Entropy of a four-state model with exclusions on the square lattice

Each site of the infinite square lattice is in one of the states a, b, c, d. Nearest neighbours may not form the pairs ad, bb, bc, cc or cd, in either order. All allowed configurations have weight 1. Bound κ = lim Z^(1/N), where Z sums these weights on a rectangle of N sites with free boundaries. The entropy per site is ln κ.

Bounds are rounded outwards (lower ones down, upper ones up), and the gaps between them come from the printed numbers.

Let λₙ and μₙ be the growth factors of Z per row on an open strip and on a cylinder, with rows of n sites. Building Z column by column instead uses a matrix S that is symmetric, because the weights are mirror symmetric. Rayleigh's principle for S, with half of a strip as trial vector, gives κ^(n−m) ≥ λₙ/λₘ for odd m < n, and tr Sⁿ gives κⁿ ≤ μₙ for even n (Calkin–Wilf).

Each growth factor is the top eigenvalue of a transfer matrix T. Rows equivalent under spatial symmetry form one class, as do those joined by a slash, which continue alike. Entry (i, j) sums the weights of all rows of class j that can follow one of class i. Rows that are forbidden, or that nothing can follow, are left out.

Strip of 1, on a, b, c, d: T = [1 1 1 0; 1 0 0 1; 1 0 0 0; 0 1 0 1] has the characteristic factor x⁴ − 2x³ − 2x² + 3x + 1, so λ₁ ≈ 2.1935.
Strip of 2, on aa, ab, ac, bd, dd: T = [1 2 2 0 0; 1 1 1 1 0; 1 1 1 0 0; 0 1 0 1 1; 0 0 0 2 1] has the characteristic factor x² − 4x + 1, so λ₂ = 2 + √3 ≈ 3.7321. Closing it changes nothing, so μ₂ = λ₂.
Strip of 3, on aaa, aab, aac, aba, abd, aca, bab, bac, bdb, bdd, cac, dbd, ddd: T = [1 2 2 1 0 1 1 2 0 0 1 0 0; 1 1 1 1 1 1 0 0 0 0 0 0 0; 1 1 1 1 0 1 0 0 0 0 0 0 0; 1 2 2 0 0 0 1 2 1 0 1 0 0; 0 1 0 0 0 0 1 1 1 1 0 0 0; 1 2 2 0 0 0 1 2 0 0 1 0 0; 1 0 0 1 2 1 0 0 0 0 0 1 0; 1 0 0 1 1 1 0 0 0 0 0 0 0; 0 0 0 1 2 0 0 0 0 0 0 1 1; 0 0 0 0 1 0 0 0 0 1 0 1 1; 1 0 0 1 0 1 0 0 0 0 0 0 0; 0 0 0 0 0 0 1 0 1 2 0 0 1; 0 0 0 0 0 0 0 0 1 2 0 1 1] maps (21, 13, 12, 17, 6, 16, 10, 9, 5, 2, 8, 3, 2) to (140, 85, 79, 112, 39, 107, 69, 60, 34, 13, 54, 21, 14), so 39/6 ≤ λ₃ ≤ 14/2. Numerically, λ₃ ≈ 6.6382.
Cylinder of 3, on aaa, aab/aac, bdd, ddd: T = [1 6 0 0; 1 4 0 0; 0 0 2 1; 0 0 3 1] has the characteristic factor x² − 5x − 2, so μ₃ = (5 + √33)/2 ≈ 5.3723.
Cylinder of 4, on aaaa, aaab, aaac, abab, abac, abdb, acac, bdbd, bddd, dddd: T = [1 4 4 2 4 0 2 0 0 0; 1 3 3 1 2 1 1 0 0 0; 1 3 3 1 2 0 1 0 0 0; 1 2 2 1 2 2 1 1 0 0; 1 2 2 1 2 1 1 0 0 0; 0 1 0 1 1 2 0 1 1 0; 1 2 2 1 2 0 1 0 0 0; 0 0 0 1 0 2 0 1 2 1; 0 0 0 0 0 1 0 1 3 1; 0 0 0 0 0 0 0 2 4 1] maps (186, 128, 124, 111, 105, 42, 101, 22, 9, 8) to (2038, 1406, 1364, 1218, 1154, 459, 1112, 243, 99, 88), so 459/42 ≤ μ₄ ≤ 243/22. Numerically, μ₄ ≈ 10.985.

Each eigenvalue lies between a Rayleigh quotient and the largest ratio (Tv)ᵢ/vᵢ of a positive vector (Collatz–Wielandt), and what follows uses those enclosures unrounded, or the exact values. The table takes the best m, and gives the least gap so far in ln κ over the entropy, Δ ≈ 0.589 per site. The time at n = 5 includes finding μ₅.
n | m | κ ≥ | κ ≤ | gap/Δ | time
2 | 1 | 1.7013 | 1.9319 | 22% | <0.01 s
3 | 1 | 1.7396 | – | 18% | <0.01 s
4 | 3 | 1.7965 | 1.8206 | 2.3% | 0.01 s
5 | 3 | 1.7984 | – | 2.1% | 0.02 s
6 | 5 | 1.8013 | 1.8072 | 0.56% | 0.06 s
7 | 5 | 1.8014 | – | 0.55% | 0.07 s
8 | 7 | 1.8016 | 1.8037 | 0.20% | 1 s
9 | 7 | 1.8016 | – | 0.20% | 2 s

Parity matters here: μ₃^(1/3) = 1.751 is below κ. The trial vector may also weight the states a, b, c, d along each side of the strip: (3, 2, 2, 1) lifts √(λ₃/λ₁) from 1.7396 to 1.7987, and (4, 3, 4, 2) lifts √(λ₅/λ₃) from 1.7984 to 1.8015.

Altogether 1.8016 ≤ κ ≤ 1.8037, so 0.5886 ≤ ln κ ≤ 0.5899. With activities exp(∓0.1) for state a, μ₈ gives κ ≤ 1.6839 and κ ≤ 1.9352. By convexity, with κ ≥ 1.8016, its share ρ of the sites obeys 0.675 ≤ ρ ≤ 0.716.